Testing second-order perturbation theory for a quadratic-plus-quartic potential in three dimensions

(a) A particle in three dimensions has H = −∇² + V with V = r⁴/20 + r² (ħ²/2m = 1). E₀ is its lowest energy with angular momentum ℓ = 1. Let C be the energy through second order in P = r⁴/20. First order is too high and the second-order term is negative, which suggests E₀ ≥ C. Prove or refute this.
(b) As in (a), with V = r⁴/10 + r² and P = r⁴/10.

Bounds are rounded outwards (lower ones down, upper ones up), energy variances are rounded up, and in the proof C is rounded towards E₀. Gaps and percentages come from the rounded numbers as printed.

(a) Writing ψ = rYf(r), with Y a spherical harmonic, makes f a radial function in 5 dimensions, with ∇²f = f″ + 4f′/r and weight r⁴.

Without P the state is φ = e^(−r²/2), at energy 5. Averaging over the normalized φ², ⟨rⁿ⁺²⟩/⟨rⁿ⟩ = (n + 5)/2, so ⟨r²⟩ = 5/2, ⟨r⁴⟩ = 35/4, ⟨r⁶⟩ = 315/8 and ⟨r⁸⟩ = 3465/16. Then the first order is ⟨r⁴/20⟩ = 7/16. The correction gφ solves −∇²g + 2rg′ = 7/16 − r⁴/20, and matching powers gives g = −r⁴/160 − 7r²/160. The second order is
  ⟨g(P − 7/16)⟩ = ⟨−r⁸/3200 − 7r⁶/3200 + 7r⁴/2560 + 49r²/2560⟩ = −693/10240 − 441/5120 + 49/2048 + 49/1024 = −21/256
so C = 5 + 7/16 − 21/256 = 1371/256 < 5.3555.

Let E₁ be the next level in this sector. The harmonic potential V₀ = 25r²/16 has levels eₙ = (5/4)(4n + 5). Since
  V − V₀ + 13/8 = r⁴/20 − 9r²/16 + 13/8 = (1/20)(r² − 45/8)² + 11/256 ≥ 0
min–max gives E₁ ≥ 45/4 − 13/8 = 77/8. If E₁ ≥ ρ, then (H − E₀)(H − ρ) ≥ 0, so a state of mean energy η < ρ and variance σ² gives Temple's bounds η − σ²/(ρ − η) ≤ E₀ ≤ η.

For f = φ = e^(−7r²/12), (H − 35/6)f = (r⁴/20 − 13r²/36)φ. Averaging over the normalized φ², ⟨rⁿ⁺²⟩/⟨rⁿ⟩ = 3(n + 5)/7, so ⟨r²⟩ = 15/7, ⟨r⁴⟩ = 45/7, ⟨r⁶⟩ = 1215/49 and ⟨r⁸⟩ = 40095/343. Then
  (f, (H − 35/6)f) = ⟨r⁴/20 − 13r²/36⟩ = 9/28 − 65/84 = −19/42
  ‖(H − 35/6)f‖² = ⟨r⁸/400 − 13r⁶/360 + 169r⁴/1296⟩ = 8019/27440 − 351/392 + 845/1008 = 29033/123480
so η = 35/6 − 19/42 = 113/21 and σ² = 29033/123480 − (19/42)² < 0.0305. Thus E₀ ≥ 113/21 − 0.0305/(77/8 − 113/21) > 5.3737. That exceeds C, so the claim is true here.

So 5.3737 ≤ E₀ ≤ 5.3810, a gap of 0.14% of the height above the bottom of the well. Numerically (uncertified) E₀ ≈ 5.37704. On the same scale the lower bound misses it by 0.062%, and the upper by 0.074%. C ≈ 5.35547 lies below the numerical E₀ by 0.40% of that scale.

(b) Without P the state is φ = e^(−r²/2), at energy 5. Averaging over the normalized φ², ⟨rⁿ⁺²⟩/⟨rⁿ⟩ = (n + 5)/2, so ⟨r²⟩ = 5/2, ⟨r⁴⟩ = 35/4, ⟨r⁶⟩ = 315/8 and ⟨r⁸⟩ = 3465/16. Then the first order is ⟨r⁴/10⟩ = 7/8. The correction gφ solves −∇²g + 2rg′ = 7/8 − r⁴/10, and matching powers gives g = −r⁴/80 − 7r²/80. The second order is
  ⟨g(P − 7/8)⟩ = ⟨−r⁸/800 − 7r⁶/800 + 7r⁴/640 + 49r²/640⟩ = −693/2560 − 441/1280 + 49/512 + 49/256 = −21/64
so C = 5 + 7/8 − 21/64 = 355/64 < 5.5469.

For real W(r), integrating ‖f′ + Wf‖² by parts gives H = A†A + U, with A = d/dr + W and U = V + div W − W², where div W = W′ + 4W/r (it is enough to treat f that vanish near r = 0). As A†A ≥ 0, E₀ ≥ inf U, and a number lies under U if the difference can be written with no negative term. With W = br² + ar, U = (1/10 − b²)r⁴ − 2abr³ + (1 − a²)r² + 6br + 5a, and inf U is largest near a = 1.12 and b = 0.0642. For W = r²/20 + 9r/8,
  div W = 3r/10 + 45/8 and W² = r⁴/400 + 9r³/80 + 81r²/64
  U = 39r⁴/400 − 9r³/80 − 17r²/64 + 3r/10 + 45/8
  U − 891/160 = (r − 3/2)²(39r²/400 + 9r/50 + 3/200) + (1/25)(r − 3/4)² ≥ 0
so E₀ ≥ 891/160 > 5.5687. That exceeds C, so the claim is true here.

Upper bound. The mean energy of any trial state is at least E₀. The state f = e^(−ar²/2) has ⟨rⁿ⁺²⟩/⟨rⁿ⟩ = (n + 5)/(2a), and kinetic energy 5a/2. So ⟨H⟩ = 5a/2 + 7/(8a²) + 5/(2a), which has a minimum near a = 1.25, and a = 5/4 gives E₀ ≤ 25/8 + 14/25 + 2 = 1137/200 = 5.685.

A more flexible state does better. Take f = (1 + r²/5)φ with φ = e^(−3r²/4), so that f′/φ = −3r³/10 − 11r/10. Averaging over the normalized φ², ⟨rⁿ⁺²⟩/⟨rⁿ⟩ = (n + 5)/3, so ⟨r²⟩ = 5/3, ⟨r⁴⟩ = 35/9, ⟨r⁶⟩ = 35/3 and ⟨r⁸⟩ = 385/9. Then
  norm = ⟨r⁴/25 + 2r²/5 + 1⟩ = 7/45 + 2/3 + 1 = 82/45
  kinetic = ⟨9r⁶/100 + 33r⁴/50 + 121r²/100⟩ = 21/20 + 77/30 + 121/60 = 169/30
  potential = ⟨r⁸/250 + 2r⁶/25 + r⁴/2 + r²⟩ = 77/450 + 14/15 + 35/18 + 5/3 = 1061/225
and E₀ ≤ (169/30 + 1061/225)/(82/45) = 4657/820 < 5.6793.

So 5.5687 ≤ E₀ ≤ 5.6793, a gap of 1.9% of the height above the bottom of the well. Numerically (uncertified) E₀ ≈ 5.67868. On the same scale the lower bound misses it by 1.9%, and the upper bounds 5.6850 and 5.6793 by 0.11% and 0.011%. C ≈ 5.54688 lies below the numerical E₀ by 2.3% of that scale.